The first gap of a non-separable three-dimensional optical lattice, without searching the zone

An atom in the infinite continuum has H = −(∂x² + ∂y² + 1.5∂z²) + V, of period 2π in each coordinate, with

V = −0.6 C₁ − 0.8 C₂ − 0.6 C₃ + 0.2 C₄ − 0.3 C₅ + 0.1 C₆
C₁ = cos x
C₂ = cos y
C₃ = cos z
C₄ = cos x cos y
C₅ = cos y cos z
C₆ = cos x cos 2y

All quantities are dimensionless, and Eₙ(k) is the nth Bloch level. Bound Δ = min E₂(k) − max E₁(k).

Bounds are rounded outwards (lower ones down, upper ones up). Percentages and bounds on Δ come from the printed numbers.

First compare with separable potentials. For factors in [−1, 1], a product falls short of 1 by at most the sum of their shortfalls, and is at most the mean of their squares. Both bounds are exact at the origin:

−1 + cos x + cos y ≤ C₄ ≤ 1/2 + (1/4) cos 2x + (1/4) cos 2y
−1 + cos y + cos z ≤ C₅ ≤ 1/2 + (1/4) cos 2y + (1/4) cos 2z
−1 + cos x + cos 2y ≤ C₆ ≤ 1/2 + (1/4) cos 2x + (1/4) cos 4y
V ≥ V₋ = −0.45 − 0.3 cos x − 0.6 cos y + 0.025 cos 2y − 0.6 cos z − 0.075 cos 2z
V ≤ V₊ = 0.45 − 0.6 cos x + 0.075 cos 2x − 1.1 cos y + 0.05 cos 2y + 0.025 cos 4y − 0.9 cos z

Their bands are sums of one-dimensional bands, whose edges are periodic or antiperiodic levels. Leaving out the constants:

axis | V₋: band 1 starts above | V₋: band 2 starts above | V₊: band 1 ends below
x | −0.044 | 0.387 | −0.079
y | −0.157 | 0.494 | −0.404
z | −0.117 | 0.649 | −0.133

So E₁ ≤ 0.45 − 0.079 − 0.404 − 0.133 = −0.166 and, exciting along x, E₂ ≥ −0.45 + 0.387 − 0.157 − 0.117 = −0.337. These bounds overlap, so they don't decide whether there is a gap.

Next put walls at x, y, z = ±π. Every Bloch state is allowed by free (Neumann) walls, and every state within hard (Dirichlet) walls obeys any Bloch condition. So at all k, E₂ is at least the second free level N₂, and E₁ at most the first hard level D₁. The box's states separate by parity. Term by term V ≥ −(0.6×1 + 0.8×1 + 0.6×1 + 0.2×1 + 0.3×1 + 0.1×1) = −2.6, and subdividing the cell proves V ≥ v = −2.01.

The factor cosⁿ(x/2) vanishes on the walls, and has ⟨−∂x²⟩ = n²/(8n − 4) and ⟨cos hx⟩ = n!²/[(n − h)!(n + h)!]. The product with n = 1, 2 and 2 has kinetic energy 1/4 + 1/3 + 1/2, and ⟨C₁⟩ = 1/2, ⟨C₂⟩ = 2/3, ⟨C₃⟩ = 2/3, ⟨C₄⟩ = 1/3, ⟨C₅⟩ = 4/9 and ⟨C₆⟩ = 1/12. So D₁ ≤ −0.208.

N₂ is the least of the second all-even free level and the other parities' lowest ones.

In large bases of sines and cosines, Ritz's method and a Schur complement, with V ≥ −2.01 on the omitted functions, give:

walls | first function | its energy | lowest level | second level
free | 1 | 0 | [−0.548, −0.547] | [0.619, 0.620]
free | sin(z/2) | 0.675 | [0.323, 0.324] | –
free | sin(y/2) | 0.65 | [0.268, 0.269] | –
free | sin(x/2) | 0.55 | [0.00557, 0.00558] | –
free | sin(y/2) sin(z/2) | 1.25 | [0.966, 0.967] | –
free | sin(x/2) sin(z/2) | 1.225 | [0.893, 0.894] | –
free | sin(x/2) sin(y/2) | 1.25 | [0.976, 0.977] | –
free | sin(x/2) sin(y/2) sin(z/2) | 1.85 | [1.682, 1.683] | –
hard | cos(x/2) cos(y/2) cos(z/2) | −0.15 | [−0.28483, −0.28482] | –

So N₂ ≥ 0.00557, from the sin(x/2) level, D₁ ≤ −0.28482, and Δ ≥ 0.29039. Conversely, E₂ ≤ 0.00558 at k = (1/2, 0, 0) and E₁ ≥ −0.28483 at (1/2, 1/2, 1/2), so Δ ≤ 0.29041. Reflected in the walls, a box's states are Bloch states, and here the walls lose nothing within the precision. Smaller bases, with at least one function for each level, fall short of that upper bound on Δ as follows.

kinetic energy up to | free functions | N₂ ≥ | D₁ ≤ | Δ ≥ | relative shortfall | time
1 | 10 | −1.07 | −0.14 | −0.93 | 420% | 32 ms
2.5 | 28 | −0.21 | −0.14 | −0.07 | 124% | 0.1 s
5 | 65 | 0.0022 | −0.2792 | 0.2814 | 3.1% | 38 ms
10 | 158 | 0.00553 | −0.28478 | 0.29031 | 0.034% | 55 ms
20 | 400 | 0.00557 | −0.28482 | 0.29039 | 0.0069% | 60 ms

Moving one pair of walls to 0 and 2π gives N₂ ≥ −0.456 and D₁ ≤ 0.157 for x; N₂ ≥ −0.504 and D₁ ≤ 0.509 for y; N₂ ≥ −0.421 and D₁ ≤ 0.489 for z. Each of these fails to separate the bands.